Lower bounds from spin-reflection positivity for an acyclic C₁₀H₁₂ hydrocarbon in the Pariser–Parr–Pople model

The molecule is C₁₀H₁₂, with the SMILES C=CC=CC(=C)C=CC=C. Its 10 carbons, numbered in that order, have one π orbital each, and the nine bonds are 1–2–3–4–5–6, 7–8–9–10 and 5–7. The Hamiltonian is H = −t Σ hᵢⱼ + U Σ nᵢ↑nᵢ↓ + Σ Vᵢⱼ(nᵢ − 1)(nⱼ − 1), where hᵢⱼ = Σσ (c†ᵢσ cⱼσ + h.c.) hops along a bond. Here t = 2.4 eV and U = 11.13 eV. The geometry is idealized as flat, with bonds of 1.4 Å and 120° angles; 1–2–3–4, 2–3–4–5, 3–4–5–7, 4–5–7–8, 5–7–8–9 and 7–8–9–10 are trans. The last sum has each pair of atoms once. At r Å apart, Vᵢⱼ is the Mataga–Nishimoto form U/(1 + Ur/14.4) rounded to 0.01 eV, which at the shortest distances gives 5.35 eV at 1.40 Å, 3.87 eV at 2.425 Å and 3.52 eV at 2.80 Å.

E(M) is the lowest energy of this finite lattice model with 10 π electrons and Sᶻ = M, that is, with total spin at least M. We certify these energies and the spin gap.

Bounds are rounded outwards (lower ones down, upper ones up), unless marked ≈. Differences and percentages come from the printed numbers, and errors marked < are rounded up.

Atoms 1, 3, 5, 8 and 10 form one sublattice, against five in the other, and we start from half the difference, M = 0. Exchange particles and holes for the down spins, with a sign on one sublattice. A state becomes a 252×252 matrix W, indexed by the occupations a of five up electrons and b of five down holes. H acts as L(W) = TW + WT + D∘W, where T is the spinless hopping, ∘ multiplies entries, and D(a, b) = ½Σᵢⱼ Vᵢⱼ(aᵢ − bᵢ)(aⱼ − bⱼ) with Vᵢᵢ = 11.13 eV. Moving one electron from atom 1 to 2 costs D = 11.13 − 5.35 = 5.78 eV. The matrix V has no eigenvalue below 4.71 eV, so the cross term −a·Vb is minus a Gram matrix.

Replacing a Hermitian W by |W| can't raise that term and changes no other, so some lowest state has W₀ ⪰ 0 (Lieb). If W ≻ 0 and L(W) ⪰ eW, then E(0) tr(W₀W) = tr(W₀L(W)) ≥ e tr(W₀W). This matrix form of Barta's bound needs only 252×252 factorizations for 63,504 amplitudes. The Hückel levels are ±4.8685, ±3.8833, ±3.1712, ±1.4833 and ±0.8954 eV. W = 1 has L(W) = 2T, so the lowest five give e ≈ 2×(−14.3017) = −28.6034 eV. The best determinant found gives −14.70693 eV and a converged Lanczos vector −16.96574 eV. Errors below are measured from the latter, as shares of the correlation energy between the two, 2.25881 eV.

The matrix exp(−βT) is a projected spin-density-wave state, and multiplying its entries by exp(−gD), a Jastrow factor, keeps it positive (β and g are in 1/eV). With tr W² = 1 and δ = 10⁻⁷ added to the diagonal, the largest e and the Rayleigh quotient bracket E(0) (a dash is below −100):

β | g = 0 | g = 0.02 | g = 0.05 | g = 0.07 | g = 0.1
0.15 | [−20.6, −12.1] | [−21.2, −11.3] | [−22.0, −10.1] | [−22.5, −9.3] | [−23.3, −8.2]
0.3 | [−54, −15.2] | [−22.6, −15.2] | [−18.9, −14.7] | [−19.4, −14.1] | [−20.4, −13.0]
0.4 | [–, −15.4] | [−51, −15.8] | [−18.3, −15.8] | [−18.4, −15.5] | [−19.3, −14.7]
0.7 | [–, −14.5] | [–, −15.5] | [−37, −16.43] | [−22.4, −16.65] | [−18.8, −16.46]
1.5 | [–, −13.5] | [–, −14.7] | [−66, −15.96] | [−47, −16.44] | [−35, −16.61]
3 | [–, −13.2] | [–, −14.4] | [−90, −15.7] | [−66, −16.29] | [−46, −16.52]

The best lower bound here, at β = 0.4 and g = 0.05, errs by 59%, and the best upper bound, at β = 0.7 and g = 0.07, by 14%. Lanczos vectors grown from W = 1 needn't be positive, so δ is tuned for their lower bounds.

steps | least eigenvalue of W | δ | E(0) ≥ | error | E(0) ≤ | error
4 | −0.04 | 0.1 | −21.02 | 179% | −14.206 | 122%
8 | −0.009 | 0.1 | −19.47 | 111% | −16.657 | 14%
12 | −0.003 | 0.03 | −21.07 | 182% | −16.953 | 0.56%
16 | −3×10⁻⁴ | 0.003 | −19.17 | 98% | −16.96546 | 0.012%
24 | −4×10⁻⁶ | 10⁻⁴ | −17.09 | 5.5% | −16.96574 | <0.0005%

After 73 Lanczos steps, W's eigenvalues begin 0.817, 0.323, 0.258, 0.201 and 0.168, and two of the 252 are below 10⁻⁷. With δ = 10⁻⁹ it proves −16.96575 ≤ E(0) ≤ −16.96574 eV, in 0.6 s. Other sectors go the same way.

M | size of W | free electrons | E(M) ≥ | E(M) ≤ | E(M) − E(M − 1)
0 | 252 | −28.6034 | −16.9658 | −16.9657 | –
1 | 210 | −26.8126 | −15.8209 | −15.8208 | [1.1448, 1.1450]
2 | 120 | −23.8460 | −14.1586 | −14.1585 | [1.6622, 1.6624]
3 | 45 | −17.5036 | −10.1184 | −10.1183 | [4.0401, 4.0403]
4 | 10 | −9.7370 | −5.6723 | −5.6722 | [4.4460, 4.4462]
5 | 1 | 0.0000 | 0.0000 | 0.0000 | [5.6722, 5.6723]

So the ground state is a singlet, and the lowest state of higher spin is 1.1448 to 1.1450 eV above it, against 1.7908 eV for free electrons.